The vertical singlet–triplet gap of AsH₂⁺, by partitioning

AsH₂⁺ lies in the yz plane, with z pointing from As along the bisector of its two equal bonds. It has As–H = 1.54 Å and ∠HAsH = 91°. Ĥ is the Coulomb Hamiltonian of 6 electrons (28 more are frozen) in 6 orbitals: 8a₁² 4b₂² 9a₁² of Hartree–Fock (RHF) in cc-pVDZ, and the 3 virtual combinations closest to the STO-3G space. Its rounded integrals define a finite-basis problem, not the continuum one. Energies are in mEh, with totals counted from E(RHF) = −2234.982 Eh. The Fock levels are 8a₁ −1096 (75% on As), 4b₂ −777 (52% on H), 9a₁ −697 (79% on As), 4b₁ −261 (100% on As), 5b₂ 29 (52% on As) and 10a₁ 124 (54% on H). Percentages are uncertified weights of orbitals on sets of like atoms and, below, of vectors in excitations i → a of the RHF determinant (only the largest are listed). The active orbitals are then relaxed to minimize the mean energy of the two states below (CASSCF), and keep their names.

Bound G = E(triplet) − E(singlet) between the lowest states of each spin in these orbitals (labels in C₂v), from growing sets of perturbatively selected configurations. Bounds are rounded outwards. Widths are taken from the printed bounds; other table entries, intermediate steps and diagnostics use unrounded values.

As an exception, the bounds on G come from the printed bounds on the two energies. The Ritz bound U is rounded up.

Each set starts from the heaviest configuration in its spin's lowest state, as found by an untimed diagonalization. The kept configurations give a Ritz bound U, with residual r. Replacing Ĥ's block among the others by anything smaller gives a lower bound, as a small Schur complement. Two choices are a flat floor q, and a scaled diagonal U + κ(D − U), with D each configuration's mean energy. The best q and κ are found from that whole block, and proved by Cholesky factorizations. For small r, the scaled bound is usually about U − e₂/κ, where e₂ = Σr²/(D − U) is the second-order correction.

The singlet (56 ¹A₁ states) starts from RHF's occupations. Its largest second-order terms are 8.73 (4b₂ 9a₁ → 5b₂ 10a₁), 7.46 (4b₂² → 5b₂²) and 5.65 (9a₁² → 4b₁²). With a residual norm of 229.37 and q = 187, the flat bound is 94.33 − √(92.67² + 229.37²) ≈ −153.1.
kept | ms | U | ‖r‖ | q | flat bound | e₂ | κ | scaled bound | state that limits κ
1 | 3 | 1.7 | 229 | 187 | −153.1 | 48.8 | 0.47 | −84.3 | 54% 9a₁² → 4b₁²
2 | 2 | −3.8 | 221 | 396 | −102.9 | 40.7 | 0.54 | −72.3 | 33% 4b₂² → 4b₁²
5 | 2 | −20.2 | 181 | 396 | −89.4 | 25.9 | 0.55 | −65.1 | 33% 4b₂² → 4b₁²
10 | 2 | −36.1 | 126 | 423 | −71.2 | 11.0 | 0.59 | −55.3 | 34% 4b₂² → 4b₁²
16 | 2 | −45.7 | 58.9 | 539 | −52.7 | 1.93 | 0.66 | −49.0 | 21% 4b₂² 9a₁ → 4b₁² 10a₁
25 | 3 | −47.0 | 39.9 | 571 | −50.0 | 0.799 | 0.72 | −48.3 | 26% 4b₂ 9a₁² → 4b₁² 5b₂
With 16 kept, the scaled bound is 1.1 under the uncertified −47.906, and the flat one 4.8. Plain U − e₂ is no bound: with 1 kept it gives −47.1, above that −47.906.

The triplet (51 ³B₁ states) starts from 9a₁ → 4b₁. Its largest second-order terms are 7.45 (4b₂² 9a₁ → 4b₁ 5b₂²), 6.46 (8a₁ 4b₂ → 4b₁ 5b₂) and 4.71 (4b₂ 9a₁² → 4b₁ 5b₂ 10a₁). With a residual norm of 211.39 and q = 307, the flat bound is 174.25 − √(132.75² + 211.39²) ≈ −75.4.
kept | ms | U | ‖r‖ | q | flat bound | e₂ | κ | scaled bound | state that limits κ
1 | 2 | 41.6 | 211 | 307 | −75.4 | 42.7 | 0.49 | −33.3 | 42% 8a₁ → 4b₁
2 | 2 | 37.4 | 207 | 429 | −51.7 | 36.8 | 0.59 | −20.3 | 31% 4b₂ 9a₁ → 4b₁ 5b₂
6 | 2 | 24.6 | 175 | 435 | −40.3 | 24.3 | 0.62 | −12.9 | 36% 9a₁² → 4b₁ 10a₁
9 | 3 | 19.9 | 160 | 440 | −35.4 | 19.6 | 0.62 | −10.9 | 35% 4b₂ 9a₁ → 4b₁ 5b₂
18 | 2 | 14.8 | 144 | 455 | −33.4 | 16.3 | 0.65 | −11.1 | 40% 4b₂ 9a₁ → 4b₁ 5b₂
23 | 3 | 5.0 | 103 | 478 | −19.2 | 6.76 | 0.72 | −4.8 | 38% 4b₂ 9a₁ → 4b₁ 5b₂
With 18 kept, the scaled bound is 8.9 under the uncertified −2.168, and the flat one 31. Plain U − e₂ is no bound: with 1 kept it gives −1.1, above that −2.168. Ignoring the signs outside the kept 18, as Gershgorin's discs do, would cut κ from 0.65 to 0.42.

Factorizations show that no other symmetry of either spin in this space falls below its bound. Row by row, with the better lower bound, G lies in [−35.0, 125.9], [−16.5, 109.7], [7.3, 89.7], [25.2, 75.2], [34.6, 63.8] and [42.2, 53.3]. The last is [1.14, 1.46] eV, with a width of 24% of the uncertified |G| = 45.74 mEh. In this space the singlet is lower, as row 3 is the first to show.

Varying ∠HAsH, with new orbitals and about 45% kept:
∠HAsH | singlet | energy | triplet | energy | G
91° | ¹A₁, 94% RHF's occupations | [−48.3, −47.0] | ³B₁, 95% 9a₁ → 4b₁ | [−4.8, 5.0] | [42.2, 53.3]
110° | ¹A₁, 94% RHF's occupations | [−41.3, −40.0] | ³B₁, 96% 9a₁ → 4b₁ | [−19.9, −10.1] | [20.1, 31.2]
130° | ¹A₁, 92% RHF's occupations | [−16.9, −15.5] | ³B₁, 96% 9a₁ → 4b₁ | [−21.2, −10.5] | [−5.7, 6.4]
150° | ¹A₁, 88% RHF's occupations | [20.5, 22.2] | ³B₁, 95% 9a₁ → 4b₁ | [−8.9, −4.5] | [−31.1, −25.0]
170° | ¹A₁, 67% RHF's occupations | [60.6, 61.9] | ³B₁, 94% 9a₁ → 4b₁ | [5.2, 10.3] | [−56.7, −50.3]

So G falls at each step from 91° to 170°, and it has opposite signs at 110° and 150°.